The order of the low levels of LiHe₂H⁶⁺ (line with spacings R, 3R/2 and R, R = 1.25 bohr)

Two electrons move in the continuum around fixed nuclei: Li, He(1), H and He(2) lie on a line in that order, with spacings R, 3R/2 and R, where R = 1.25. In atomic units Ĥ = h₁ + h₂ + 1/r₁₂, with h = −∇²/2 − 3/r_Li − 2/r_He(1) − 1/r_H − 2/r_He(2). Energies omit the nuclear repulsion, 2/1.25 + 6/1.25 + 2/1.875 + 3/3.125 + 4/3.125 + 6/4.375 ≈ 11.078. The point group is C∞v, of whose rotations about the z axis only multiples of 45° are used to sort the states. Levels are numbered 1¹Σ⁺, 2¹Σ⁺, … in each sector. How much of their order can be proved?

Bounds are rounded outwards (lower ones down, upper ones up). Gaps come from the printed numbers.

The states of h below −1.8 are counted by the eigenvalues above 1 of its Birman–Schwinger kernel. Expanding that in 1540 Sturmians, with a bound on the rest, shows that eigenvalue number 19 is at most 0.981, so there are only 18: 8×σ + 4×π + δ. Gaussian orbitals |i⟩ approximate those, and 5×σ + 2×π more allow for correlation. Bounds on their residuals prove h ≥ Σ eᵢ|i⟩⟨i| − 1.8(1 − P), where P projects on all 27. These are the main ones used below, with their radius about the centre of charge, their mean inverse distance from each kind of centre (which shows where they sit) and their e:

orbital | √⟨r²⟩ | ⟨1/r_Li⟩ | ⟨1/r_He(1)⟩ | ⟨1/r_H⟩ | ⟨1/r_He(2)⟩ | e
1σ | 1.76 | 2.81 | 0.97 | 0.34 | 0.24 | −6.996
2σ | 1.12 | 1.09 | 2.06 | 0.53 | 0.32 | −5.168
3σ | 2.37 | 0.27 | 0.40 | 1.06 | 1.75 | −4.288
1π | 1.81 | 0.82 | 0.81 | 0.40 | 0.27 | −3.304
4σ | 1.9 | 0.43 | 0.67 | 1.04 | 0.93 | −3.302

Without repulsion a configuration has its bare energy, the sum of its e. A state with an electron outside P is only known to lie above −6.996 − 1.8 = −8.796, a ceiling on every bound from these orbitals. Bazley's projection restores part of the repulsion: by Cauchy–Schwarz, 1/r₁₂ is at least the operator that is (Q r₁₂ Q)⁻¹ on a set Q of configurations and 0 elsewhere, so that replacement lowers every level. Here Q holds all 729 products, and the true Ĥ in the same space gives upper bounds (13 s). Each gap is relative to the level's distance below the one-electron ion at −6.988.

level | leading configuration (uncertified) | its bare energy | lower | upper | gap
1¹Σ⁺ | (1σ)² 92% | −6.996 − 6.996 = −13.992 | −12.558 | −12.429 | 2.4%
1³Σ⁺ | 1σ 2σ 98% | −6.996 − 5.168 = −12.164 | −11.429 | −11.397 | 0.73%
2¹Σ⁺ | 1σ 3σ 48% | −6.996 − 4.288 = −11.284 | −11.157 | −11.078 | 1.9%
2³Σ⁺ | 1σ 3σ 98% | −6.996 − 4.288 = −11.284 | −11.011 | −10.991 | 0.50%
3¹Σ⁺ | 1σ 3σ 50% | −6.996 − 4.288 = −11.284 | −10.979 | −10.916 | 1.6%
3³Σ⁺ | 1σ 4σ 97% | −6.996 − 3.302 = −10.298 | −9.902 | −9.882 | 0.69%
4¹Σ⁺ | 1σ 4σ 93% | −6.996 − 3.302 = −10.298 | −9.871 | −9.838 | 1.2%
1³Π | 1σ 1π 92% | −6.996 − 3.304 = −10.300 | −9.630 | −9.605 | 0.96%
1¹Π | 1σ 1π 85% | −6.996 − 3.304 = −10.300 | −9.578 | −9.542 | 1.4%
5¹Σ⁺ | (2σ)² 61% | −5.168 − 5.168 = −10.336 | −9.285 | −9.207 | 3.5%

The same calculation puts every other level at −9.186 or above, so exactly 5·1 + 1·2 + 3·3 + 1·6 = 22 states lie lower, counting each level's spin and spatial degeneracy. The proved order is 1¹Σ⁺ < 1³Σ⁺ < 2¹Σ⁺ < 2³Σ⁺ < 3¹Σ⁺ < 3³Σ⁺ < 4¹Σ⁺ < 1³Π < 1¹Π < 5¹Σ⁺. Repulsion puts 4¹Σ⁺ below 5¹Σ⁺, although 1σ 4σ starts 0.038 above (2σ)².

Separate Temple–Lehmann bounds with correlated Gaussians narrow 1¹Σ⁺ to [−12.4382167, −12.4381726], 1³Σ⁺ to [−11.398951, −11.398407] and 1³Π to [−9.61044, −9.60832].

Where one configuration makes up at least half of both a triplet and a singlet of the same symmetry, the best of these enclosures test Hund's rule. The means are those of the pure configuration in each spin:

configuration | levels | ⟨r₁₂⟩ | ⟨1/r₁₂⟩ | singlet − triplet | lower level
1σ 3σ | 2³Σ⁺, 3¹Σ⁺ | 3.90, 3.89 | 0.274, 0.280 | [0.012, 0.095] | triplet
1σ 4σ | 3³Σ⁺, 4¹Σ⁺ | 2.96, 2.94 | 0.418, 0.464 | [0.011, 0.064] | triplet
1σ 1π | 1³Π, 1¹Π | 1.60, 1.49 | 0.741, 0.872 | [0.03032, 0.06844] | triplet